The critical coupling of a finite-range well in three dimensions

(a) A particle in three dimensions has H = p² − λv, with ħ = 1, v = 1 + 3r² for r < 1 and v = 0 beyond. Enclose the coupling λ₁ above which it has a negative level with angular momentum ℓ = 1.
(b) As in (a), with v = 1 + 3r³ in place of 1 + 3r².
(c) As in (a), with v = 1 + 3r⁴ in place of 1 + 3r².

Bounds are rounded outwards (lower ones down, upper ones up), and β is rounded up. Gaps and percentages come from the rounded numbers as printed.

(a) Writing ψ = rYf(r), with Y a spherical harmonic, makes f a radial function in 5 dimensions, with ∇²f = f″ + 4f′/r and weight r⁴. At zero energy f ∝ 1/r³ outside, so f′(1) = −3f(1). Let G invert f ↦ −∇²f; here Grⁿ = ((n + 5)/3 − rⁿ⁺²)/((n + 2)(n + 5)). Then 1/λ₁ is the top eigenvalue of the positive Birman–Schwinger operator K = Gv. The trace of K is (Gv)(0) = 1/6 + 1/4 = 5/12, so λ₁ ≥ 12/5 = 2.4.

For f > 0 and g = Kf, −∇²g = vf, so Barta's inequality and the Rayleigh quotient of g give inf f/g ≤ λ₁ ≤ ∫vfg/∫vg². Integrals use ∫rⁿ = 1/(n + 5) with the weight.

With f = 1, vf = 1 + 3r² and g = (1/420)h, where h = 175 − 42r² − 45r⁴.
  (175 − 42r² − 45r⁴)(f/g − 12/5) = 504r²/5 + 108r⁴ ≥ 0
  ∫vfh = 35 + 69 − 19 − 135/11 = 800/11
  ∫vh² = 6125 + 11025 − 6454 − 38178/11 + 13365/13 + 405 = 1238144/143
So λ₁ ≥ 12/5 = 2.4 and λ₁ ≤ 420·(800/11)/(1238144/143) = 34125/9673 < 3.528.

By the trace, K's other eigenvalues are at most 5/12 − 9673/34125 ≤ 0.14 = β. This f has ∫vf² = 1/5 + 3/7 = 22/35, and Temple's inequality for K gives λ₁ ≥ (∫vfg − β∫vf²)/(∫vg² − β∫vfg) = (40/231 − 0.14·(22/35))/(77384/1576575 − 0.14·(40/231)) > 3.428.

So 3.428 ≤ λ₁ ≤ 3.528, a gap of 2.9% of λ₁ itself. Numerically (uncertified) λ₁ ≈ 3.5085. On the same scale the lower bounds 2.400, 2.400 and 3.428 miss it by 32%, 32% and 2.3%, and the upper by 0.56%.

(b) The trace of K is (Gv)(0) = 1/6 + 1/5 = 11/30, so λ₁ ≥ 30/11 > 2.727.

With f = 1, vf = 1 + 3r³ and g = (1/120)h, where h = 44 − 12r² − 9r⁵.
  (44 − 12r² − 9r⁵)(f/g − 8/3) = 8/3 + 32r² + 24r⁵ ≥ 0
  ∫vfh = 44/5 − 12/7 + 33/2 − 9/2 − 27/13 = 7739/455
  ∫vh² = 1936/5 − 1056/7 + 726 + 16 − 396 + 54 − 2376/13 + 243/5 + 27/2 = 469263/910
So λ₁ ≥ 8/3 > 2.666 and λ₁ ≤ 120·(7739/455)/(469263/910) < 3.959.

By the trace, K's other eigenvalues are at most 11/30 − 156421/619120 ≤ 0.12 = β. This f has ∫vf² = 1/5 + 3/8 = 23/40, and Temple's inequality for K gives λ₁ ≥ (∫vfg − β∫vf²)/(∫vg² − β∫vfg) = (7739/54600 − 0.12·(23/40))/(156421/4368000 − 0.12·(7739/54600)) > 3.868.

So 3.868 ≤ λ₁ ≤ 3.959, a gap of 2.3% of λ₁ itself. Numerically (uncertified) λ₁ ≈ 3.9404. On the same scale the lower bounds 2.727, 2.666 and 3.868 miss it by 31%, 32% and 1.8%, and the upper by 0.47%.

(c) The trace of K is (Gv)(0) = 1/6 + 1/6 = 1/3, so λ₁ ≥ 3.

With f = 1, vf = 1 + 3r⁴ and g = (1/90)h, where h = 30 − 9r² − 5r⁶.
  (30 − 9r² − 5r⁶)(f/g − 3) = 27r² + 15r⁶ ≥ 0
  ∫vfh = 6 − 9/7 + 10 − 32/11 − 1 = 832/77
  ∫vh² = 180 − 540/7 + 309 − 1920/11 + 333/13 − 60 + 295/17 + 25/7 = 3809280/17017
So λ₁ ≥ 3 and λ₁ ≤ 90·(832/77)/(3809280/17017) = 8619/1984 < 4.345.

By the trace, K's other eigenvalues are at most 1/3 − 1984/8619 ≤ 0.11 = β. This f has ∫vf² = 1/5 + 1/3 = 8/15, and Temple's inequality for K gives λ₁ ≥ (∫vfg − β∫vf²)/(∫vg² − β∫vfg) = (416/3465 − 0.11·(8/15))/(63488/2297295 − 0.11·(416/3465)) > 4.254.

So 4.254 ≤ λ₁ ≤ 4.345, a gap of 2.1% of λ₁ itself. Numerically (uncertified) λ₁ ≈ 4.3272. On the same scale the lower bounds 3.000, 3.000 and 4.254 miss it by 31%, 31% and 1.7%, and the upper by 0.41%.